The one-dimensional soft-Coulomb model of H₄⁺

Three electrons on a continuous line repel by w(r) = 1/√(r² + 1), in atomic units. Fixed nuclei of charges 1, 1, 1 and 1 at x = −4.25, −2.25, 1.75 and 4.25 attract each with v(x) = −1/√((x + 4.25)² + 1) − 1/√((x + 2.25)² + 1) − 1/√((x − 1.75)² + 1) − 1/√((x − 4.25)² + 1). E is the lowest doublet, and E′ the lowest quartet. Nuclear repulsion is not included.

Bounds, including those on v, orbital energies and Onsager's cost, are rounded outwards (lower ones down, upper ones up). Gaps and the percentage recovered come from the printed numbers.

Cutting the line at ±13 with Neumann conditions can only lower E, and v ≥ −0.332 outside. With one, two or three electrons out there, their repulsion dropped and the rest bounded as below, the energy is at least −2.956 − 0.332 = −3.288, −1.619 − 2 × 0.332 = −2.283 or −3 × 0.332 = −0.996. So a lower bound for |x| < 13 holds on the whole line, up to −3.288.

At the nuclei, v(−4.25) = −1 − 1/√5 − 1/√37 − 1/√73.25 = −1.728, v(−2.25) = −1/√5 − 1 − 1/√17 − 1/√43.25 = −1.842, v(1.75) = −1/√37 − 1/√17 − 1 − 1/√7.25 = −1.778 and v(4.25) = −1/√73.25 − 1/√43.25 − 1/√7.25 − 1 = −1.640. Inside the cuts, orbitals 1 to 5 have energies of at least −1.619, −1.532, −1.268, −1.124, −0.842. Dropping w gives E ≥ −2 × 1.619 − 1.532 = −4.770.

Onsager: w is positive definite, so the three electrons with countercharges 0.6, 0.8, 0.7 and 0.6 at −4.25, −2.25, 1.75 and 4.25 have energy ≥ 0, self-terms included. In place of their repulsion, v becomes −0.4/√((x + 4.25)² + 1) − 0.2/√((x + 2.25)² + 1) − 0.3/√((x − 1.75)² + 1) − 0.4/√((x − 4.25)² + 1), at a cost of ½(3 + 0.6² + 0.8² + 0.7² + 0.6²)w(0) + 0.48w(2) + 0.42w(2.5) + 0.56w(4) + 0.42w(6) + 0.48w(6.5) + 0.36w(8.5) ≤ 3.116. The new levels inside the cuts give E ≥ −2 × 0.483 − 0.434 − 3.116 = −4.516, recovering 26% of w's effect (about 0.986).

A preliminary trial state gives E ≤ −3.78. Bazley's inequality w ≥ P[P(w + c)⁻¹P]⁻¹P − c holds for any projection P and shift c > 0. If P keeps the orbital products with energy under the cutoff −3.78 + 3c, all others stay at or above −3.78, and a finite matrix gives the bound. Projected singly, the pairs in the orbitals (1,1,2), even or odd under exchange, would trade means for harmonic means:
pair | number | ⟨w⟩ | 1/⟨1/(w + 0.02)⟩ − 0.02
(1,1) even | 1 | 0.603 | 0.463
(1,2) odd | 1.5 | 0.285 − 0.074 ≈ 0.211 | 0.190
(1,2) even | 0.5 | 0.285 + 0.074 ≈ 0.359 | 0.244
First order is about −4.770 + 0.603 + 1.5 × 0.211 + 0.5 × 0.359 ≈ −3.671. The cutoff −3.72 keeps 28 doublets and gives −3.793. The best trial state's main configurations in the first eight orbitals have these uncertified weights.
orbitals | energy | in that matrix's lowest state | in the best trial state
(1,1,2) | −2 × 1.619 − 1.532 = −4.770 | 0.7796 | 0.7457
(1,1,3) | −2 × 1.619 − 1.268 = −4.506 | 0.0637 | 0.0618
(1,2,2) | −1.619 − 2 × 1.532 = −4.683 | 0.0313 | 0.0420
(1,1,4) | −2 × 1.619 − 1.124 = −4.362 | 0.0328 | 0.0337
(1,2,4) | −1.619 − 1.532 − 1.124 = −4.275 | 0.0202 | 0.0219
(1,2,5) | −1.619 − 1.532 − 0.842 = −3.993 | 0.0147 | 0.0210
(2,3,3) | −1.532 − 2 × 1.268 = −4.068 | 0.0149 | 0.0173
all others | – | 0.0428 | 0.0566

Rayleigh–Ritz with walls at ±13 gives upper bounds, and gaps are relative to w's effect, 0.986.
c | cutoff | Neumann states | lower | upper | gap | time
0.02 | −3.72 | 28 | −3.793 | −3.774 | 1.9% | 30 ms
0.2 | −3.18 | 83 | −3.7869 | −3.7823 | 0.47% | 40 ms
0.5 | −2.28 | 296 | −3.7847 | −3.7834 | 0.13% | 80 ms
1 | −0.78 | 1058 | −3.78403 | −3.78373 | 0.030% | 0.56 s
At the fixed cutoff −2.28, c = 0.025 gives −3.78596, c = 0.25 gives −3.78510, c = 0.5 gives −3.78467 and c = 0.55 gives only the omitted states' −2.28 − 3 × 0.55 = −3.93. Altogether −3.78403 ≤ E ≤ −3.78373.

The same method encloses the other state.
state | bound without w (inside the cuts) | main orbitals and weight | lower | upper | minus E
lowest quartet | −4.419 | (1,2,3), 90% | −3.657925 | −3.657853 | [0.125805, 0.126177]

Moving the four nuclei gives:
spacings | nuclear repulsion | that plus E | E′ − E
1, 3, 1.5 | 2.2164 | [−2.26312, −2.26251] | [0.31147, 0.31272]
1.5, 3.5, 2 | 1.7931 | [−2.31155, −2.31054] | [0.20151, 0.20291]
2, 4, 2.5 | 1.494437 | [−2.28960, −2.28929] | [0.125805, 0.126177]
2.5, 4.5, 3 | 1.2776 | [−2.23985, −2.23913] | [0.07335, 0.07421]
3.5, 5.5, 4 | 0.9880 | [−2.14026, −2.14010] | [0.01927, 0.01955]
So along this path the total has a local minimum between (1, 3, 1.5) and (2, 4, 2.5).